Ising model on the honeycomb lattice, with J₁, J₄ and J₅

The infinite honeycomb lattice consists of the integer points (x, y) with x − y not divisible by 3, with metric R² = x² + xy + y². Each site has a spin σ = ±1, and H = Σ J σᵢσⱼ, counting each pair once, with couplings labelled by symmetry class.

class | R² | example | pairs per site
1 | 1 | (1,0) to (0,1) | 3/2
4 | 7 | (−2,0) to (0,1) | 3
5 | 9 | (−2,0) to (1,0) | 3

Bound the ground-state energy per site, E₀, for (J₁, J₄, J₅) = (5, 1, 4), (3, −1, 1), (1, 1, 1), (−5, 1, 1), (−4, 3, 4), (5, −2, −1), (−3, 2, −1) and (10, −5, −1).

With spatial averages C = ⟨σᵢσⱼ⟩, the energy per site is E = (3/2)J₁C₁ + 3J₄C₄ + 3J₅C₅. An inequality that holds in every state of a small cluster can be averaged over all the cluster's symmetry images. That makes it a linear constraint on these moments in any configuration, periodic or not. Below, a, b, c, … are the values on a cluster's sites, in order, and brackets give the classes of their pairs. Each step adds a constraint that the last optimum violates, and minimizes E again. The steps were picked from a wider search, with the final certificate known.

For (5, 1, 4), E = (15/2)C₁ + 3C₄ + 12C₅. Term by term, E ≥ −45/2 at the moments (C₁, C₄, C₅) = (−1, −1, −1).
On the equilateral triangle a (0,1), b (3,1), c (0,4) [all pairs in class 5], ⟨(a+b+c)²⟩ = 3 + 6C₅ ≥ 1, as the sum is odd, so L₁ = 1 + 3C₅ ≥ 0. It was −2 at the last optimum; now linear programming gives E ≥ −29/2 at (−1, −1, −1/3).
On the triangle a (−2,0), b (1,0), c (0,1) [bc in class 1; ac in 4; ab in 5], (a+b+c)² ≥ 1 gives L₂ = 1 + C₁ + C₄ + C₅ ≥ 0. It was −4/3; now E ≥ −21/2 at (−1, 1/3, −1/3).
On the parallelogram a (2,0), b (−1,1), c (0,1), d (1,0) [bc, cd, da in 1; ab in 4], one of a = b, b ≠ c, c ≠ d, d ≠ a must fail. Their failure rates obey (1 − C₄)/2 + 3(1 + C₁)/2 ≥ 1, or L₃ = 2 + 3C₁ − C₄ ≥ 0. It was −4/3; now E ≥ −9 at (−2/3, 0, −1/3).
The certificate is E + 9 = (21/8)L₁ + (33/8)L₂ + (9/8)L₃, in which no term is negative. From above, a search of periodic cells suggests σ = −1 only where x − y ≡ 1, 4, 8, 11 mod 12 (8-site cell). Per cell 10 of 12, 12 of 24 and 16 of 24 pairs are antiparallel, which matches the optimum, so E₀ = −9.
Relative to the ordering energy (a uniformly random configuration’s energy minus this one’s), 9, the gap went 150%, 61%, 17%, 0, and dropping one constraint reopens it to 58% (L₁), 61% (L₂) or 17% (L₃). For general couplings the multipliers are (8J₅ − J₁ − 6J₄)/8 on L₁, (3J₁ + 18J₄)/8 on L₂ and (3J₁ − 6J₄)/8 on L₃. Varying J₅ alone, the proof holds for J₅ ≥ 11/8. Below 11/8 the structure is beaten by σ = −1 only where x − y ≡ 1 mod 3 (2-site cell), with moments (−1, −1, 1).

For (3, −1, 1), E = (9/2)C₁ − 3C₄ + 3C₅. With L₁ to L₃, E ≥ −11/2 at (−1/3, 1, −1/3).
On a (1,0), b (0,−2), c (−1,1), d (2,0) [da in 1; ab, bc, cd in 4], one of a = b, b = c, c = d, d ≠ a must fail. Their failure rates obey 3(1 − C₄)/2 + (1 + C₁)/2 ≥ 1, or L₄ = 2 + C₁ − 3C₄ ≥ 0. It was −4/3; now E ≥ −19/4 at (−1/2, 1/2, −1/3).
On (0,−1), (1,0), (2,0) [bc in 1; ab in a further class 2, with R² = 3; ac in 4], (b+c−a)² ≥ 1 gives 1 + C₁ − C₄ − C₂ ≥ 0. On a (1,−1), b (−1,0), c (1,0), d (2,0), e (0,2) [ac, cd in 1; ab, ad, ce in 2; bc, de in a further class 3, with R² = 4; ae, be in 4; bd in 5], ⟨(a+b+c+d−e)²⟩ = 5 + 4C₁ − 4C₄ + 2C₅ + 2C₂ ≥ 1, so 2 + 2C₁ − 2C₄ + C₅ + C₂ ≥ 0. Adding these two cancels C₂ and leaves L₅ = 3 + 3C₁ − 3C₄ + C₅ ≥ 0. It was −1/3; now E ≥ −9/2 at (−5/9, 1/3, −1/3).
The certificate is E + 9/2 = (3/4)L₁ + (3/4)L₃ + (3/4)L₅. Take σ = −1 only at (0,−1), (2,0), (−1,1), (0,1), (1,2), (1,3), with periods (3,−3), (3,3) (12-site cell). Per cell 14 of 18, 12 of 36 and 24 of 36 pairs are antiparallel, which matches the optimum, so E₀ = −9/2.
Relative to the ordering energy, 9/2, the gap went 22%, 5.6%, 0, and dropping one constraint reopens it to 22% (L₁), 7.4% (L₃) or 5.6% (L₅). As C₄ = 1/3 + (1/6)L₁ + (1/2)L₃ − (1/2)L₅, any configuration within ε of E₀ has 1/3 − (2/3)ε ≤ C₄ ≤ 1/3 + (2/3)ε.

For (1, 1, 1), E = (3/2)C₁ + 3C₄ + 3C₅. With L₁ to L₅, E ≥ −7/2 at (1/3, −1, −1/3).
On a (1,0), b (2,0), c (−1,1), d (0,−2) [ab in 1; bc, cd, da in 4], one of a = b, b ≠ c, c ≠ d, d ≠ a must fail. Their failure rates obey (1 − C₁)/2 + 3(1 + C₄)/2 ≥ 1, or L₆ = 2 − C₁ + 3C₄ ≥ 0. It was −4/3; now E ≥ −3 at (0, −2/3, −1/3).
On a (0,−1), b (1,−1), c (−1,0), d (1,0), e (2,0), f (0,2), add these lines, whose means follow the arrows:
  ac − de → 0, in class 1
  3cf + 2bf + ae → 6C₄
  af + ce → 2C₅
  2bc − (ad + df) → 0, in class 2
  ef − cd → 0, in class 3
Over 2⁶ states the least sum is −4, so L₇ = 2 + 3C₄ + C₅ ≥ 0. It was −1/3; now E ≥ −17/6 at (−1/9, −5/9, −1/3).
The certificate is E + 17/6 = (1/3)L₁ + (3/2)L₂ + (1/2)L₇. Take σ = −1 only at (0,−1), (1,−1), (−1,0), (1,0), (5,0), (−1,1), (0,1), (1,2), (0,4), with periods (3,3), (−3,6) (18-site 3×3 cell). Per cell 15 of 27, 42 of 54 and 36 of 54 pairs are antiparallel, which matches the optimum, so E₀ = −17/6.
Relative to the ordering energy, 17/6, the gap went 24%, 5.9%, 0, and dropping one constraint reopens it to 24% (L₁), 39% (L₂) or 5.9% (L₇). The simpler choice of σ = −1 only where x + y ≡ 0 mod 2 (4-site cell) has moments (−1/3, −1/3, −1/3), so the certificate's nonzero term is L₇ = 2/3, and it lies (1/2)·(2/3) = 1/3 above the lower bound.

For (−5, 1, 1), E = −(15/2)C₁ + 3C₄ + 3C₅. With L₁ to L₇, E ≥ −19/2 at (1, −1/3, −1/3).
On the parallelogram a (2,0), b (1,0), c (0,1), d (−1,1) [ab, bc, cd in 1; da in 4], one of a = b, b = c, c = d, d ≠ a must fail. Their failure rates obey 3(1 − C₁)/2 + (1 + C₄)/2 ≥ 1, or L₈ = 2 − 3C₁ + C₄ ≥ 0. It was −4/3; now E ≥ −25/4 at (1/2, −1/2, −1/3).
On (0,−1), (1,0), (2,0) [bc in 1; ab in 2; ac in 4], (a−b+c)² ≥ 1 gives 1 − C₁ + C₄ − C₂ ≥ 0. On a (1,−1), b (−1,0), c (1,0), d (2,0), e (0,2) [ac, cd in 1; ab, ad, ce in 2; bc, de in 3; ae, be in 4; bd in 5], ⟨(a+b−c+d+e)²⟩ = 5 − 4C₁ + 4C₄ + 2C₅ + 2C₂ ≥ 1, so 2 − 2C₁ + 2C₄ + C₅ + C₂ ≥ 0. Adding these two cancels C₂ and leaves L₉ = 3 − 3C₁ + 3C₄ + C₅ ≥ 0. It was −1/3; now E ≥ −37/6 at (5/9, −1/3, −1/3).
The certificate is E + 37/6 = (11/12)L₁ + (9/4)L₈ + (1/4)L₉. Take σ = −1 only where x + y ≡ 0, 1, 2 mod 6 (12-site cell). Per cell 4 of 18, 24 of 36 and 24 of 36 pairs are antiparallel, which matches the optimum, so E₀ = −37/6.
Relative to the ordering energy, 37/6, the gap went 54%, 1.4%, 0, and dropping one constraint reopens it to 30% (L₁), 32% (L₈) or 1.4% (L₉). For general couplings the multipliers are (12J₅ − J₁ − 6J₄)/12 on L₁, (−3J₁ − 6J₄)/4 on L₈ and (J₁ + 6J₄)/4 on L₉. Varying J₅ alone, the proof holds for J₅ ≥ 1/12.

For (−4, 3, 4), E = −6C₁ + 9C₄ + 12C₅. With L₁ to L₉, E ≥ −11 at (1/3, −5/9, −1/3).
The certificate is E + 11 = (7/2)L₁ + (3/2)L₆ + (3/2)L₉. Take σ = −1 only where x − y ≡ 1, 2, 8 mod 9 (6-site cell). Per cell 3 of 9, 14 of 18 and 12 of 18 pairs are antiparallel, which matches the optimum, so E₀ = −11.
Relative to the ordering energy, 11, dropping one constraint reopens the gap to 55% (L₁) or 4.5% (L₉). Dropping just L₆ costs nothing. As C₁ = 1/3 + (1/6)L₁ + (1/2)L₆ − (1/2)L₉, any configuration within ε of E₀ has 1/3 − (1/3)ε ≤ C₁ ≤ 1/3 + (1/3)ε.

For (5, −2, −1), E = (15/2)C₁ − 6C₄ − 3C₅. With L₁ to L₉, E ≥ −39/4 at (−1/2, 1/2, 1).
On the sites of L₂, (b+c−a)² ≥ 1 gives L₁₀ = 1 + C₁ − C₄ − C₅ ≥ 0. It was −1; now E ≥ −27/4 at (−1/2, 1/2, 0).
On a (1,0), b (2,0), c (−1,1), d (0,1), e (2,1), f (3,1), g (0,2), k (1,2), add:
  4(ad + be + dg + ek) + 2(ab + cd + ef + gk) → 24C₁
  −4(af + bc + ck + fg) → −16C₄
  −4(ce + df) → −8C₅
  4(ag + bk) − (ac + ae + bd + bf + cg + dk + eg + fk) → 0, in class 2
  2(ak + bg) − 4de → 0, in class 3
Over 2⁸ states the least sum is −16, so L₁₁ = 2 + 3C₁ − 2C₄ − C₅ ≥ 0. It was −1/2; now E ≥ −57/10 at (−1/5, 3/5, 1/5).
On a (0,−1), b (1,−1), c (−2,0), d (−1,0), e (1,0), f (0,1), g (−2,2), k (0,2), add:
  4(ab + be + cd + fk) + 2(ad + ef) → 20C₁
  −2(ag + eg) − 5(cf + dk) − 7(bc + bk) → −28C₄
  −4(ak + bg + ce) → −12C₅
  2ae + bd + bf − 4df → 0, in class 2
  2(cg + gk) − 2(af + de) → 0, in class 3
Over 2⁸ states the least sum is −20, so L₁₂ = 5 + 5C₁ − 7C₄ − 3C₅ ≥ 0. It was −4/5; now E ≥ −11/2 at (−1/3, 1/3, 1/3).
The certificate is E + 11/2 = (1/4)L₁₀ + 2L₁₁ + (1/4)L₁₂. Take σ = −1 only where 4x − y ≡ 1, 2, 4, 11 mod 12 (8-site cell). Per cell 8 of 12, 8 of 24 and 8 of 24 pairs are antiparallel, which matches the optimum, so E₀ = −11/2.
Relative to the ordering energy, 11/2, the gap went 77%, 23%, 3.6%, 0, and dropping one constraint reopens it to 1.7% (L₁₀), 15% (L₁₁) or 3.6% (L₁₂). The simpler choice of σ = −1 only where x − y ≡ 1, 5 mod 9 (6-site cell) has moments (−1/3, 5/9, −1/3), so the certificate's nonzero terms are L₁₀ = 4/9, L₁₁ = 2/9 and L₁₂ = 4/9, and it lies (1/4)·(4/9) + 2·(2/9) + (1/4)·(4/9) = 2/3 above the lower bound.

For (−3, 2, −1), E = −(9/2)C₁ + 6C₄ − 3C₅. With L₁ to L₁₂, E ≥ −33/4 at (1/2, −1/2, 1).
On the sites of L₂, (a−b+c)² ≥ 1 gives L₁₃ = 1 − C₁ + C₄ − C₅ ≥ 0. It was −1; now E ≥ −21/4 at (1/2, −1/2, 0).
On a (1,0), b (2,0), c (0,1), d (2,1), e (3,1), f (0,2), g (1,3) [ab, ac, bd, cf, de in 1; ad, af, bc, be, df, dg, fg in 2; bf, cd, eg in 3; ae, bg, cg, ef in 4; ag, ce in 5], ⟨(b+2c+d+g−2a−e−f)²⟩ = 13 − 16C₁ + 12C₄ − 8C₅ ≥ 1, so L₁₄ = 3 − 4C₁ + 3C₄ − 2C₅ ≥ 0. It was −1/2; now E ≥ −51/10 at (1/5, −3/5, 1/5).
On the sites of L₁₂, add:
  −(ad + ef) − 2(ab + be + cd + fk) → −10C₁
  3(bc + bk) + 2(ag + cf + dk + eg) → 14C₄
  −2(ak + bg + ce) → −6C₅
  2ae − 2df → 0, in class 2
  af + de − (cg + gk) → 0, in class 3
Over 2⁸ states the least sum is −10, so L₁₅ = 5 − 5C₁ + 7C₄ − 3C₅ ≥ 0. It was −4/5; now E ≥ −9/2 at (1/3, −1/3, 1/3).
The certificate is E + 9/2 = (3/4)L₁₃ + (3/4)L₁₅. Take σ = −1 only where x − y ≡ 1 mod 3 (2-site cell). Per cell 3 of 3, 6 of 6 and 0 of 6 pairs are antiparallel, and the moments are (−1, −1, 1), so E₀ = −9/2.
Relative to the ordering energy, 9/2, the gap went 83%, 17%, 13%, 0, and dropping one constraint reopens it to 5.1% (L₁₃) or 13% (L₁₅).

For (10, −5, −1), E = 15C₁ − 15C₄ − 3C₅. With L₁ to L₁₅, E ≥ −171/13 at (−5/13, 7/13, −3/13).
On a (1,0), b (2,0), c (0,1), d (3,1), e (3,2), f (−1,3), g (2,3), k (−1,4), l (0,4), add:
  6(ab + ac + de + eg + fk + kl) → 36C₁
  −6(ad + af + be + ck + el + gk) → −36C₄
  −(bf + bg + cd + cl + dl + fg) → −6C₅
  4(bc + dg + fl) − 4(bd + cf + gl) → 0, in class 2
  4(bl + cg + df) − 4(ae + ak + ek) → 0, in a further class 6, with R² = 12
Over 2⁹ states the least sum is −30, so L₁₆ = 5 + 6C₁ − 6C₄ − C₅ ≥ 0. It was −4/13; now E ≥ −237/19 at (−7/19, 9/19, −1/19).
On a (1,0), b (2,0), c (4,0), d (0,1), e (3,1), f (0,2), g (−1,3), k (1,3), l (2,3), add:
  4(df + kl) + 2fg + ab + ad → 12C₁
  −(bk + cl + ef) − 3ag − 4(ae + dk + fl) → −18C₄
  −(ak + bl + ck + de) − 2gl → −6C₅
  2dg + af + bd + el − be − 4fk → 0, in class 2
  bf + ek − 2gk → 0, in class 3
  3eg + cf − 4dl → 0, in class 6
  cd − al → 0, in a further class 7, with R² = 13
Over 2⁹ states the least sum is −12, so L₁₇ = 2 + 2C₁ − 3C₄ − C₅ ≥ 0. It was −2/19; now E ≥ −87/7 at (−3/7, 3/7, −1/7).
The certificate is E + 87/7 = (3/7)L₁₁ + (15/7)L₁₆ + (3/7)L₁₇. Take σ = −1 only where 4x − y ≡ 1, 2, 4, 8, 11, 14, 16 mod 21 (14-site √7×√7 cell). Per cell 15 of 21, 12 of 42 and 24 of 42 pairs are antiparallel, which matches the optimum, so E₀ = −87/7.
Relative to the ordering energy, 87/7, the gap went 5.8%, 0.36%, 0, and dropping one constraint reopens it to 1.4% (L₁₁), 3.1% (L₁₆) or 0.36% (L₁₇). As C₅ = −1/7 − (6/7)L₁₁ + (5/7)L₁₆ − (6/7)L₁₇, any configuration within ε of E₀ has −1/7 − 2ε ≤ C₅ ≤ −1/7 + (1/3)ε.

The searches whose results were kept took 1 s.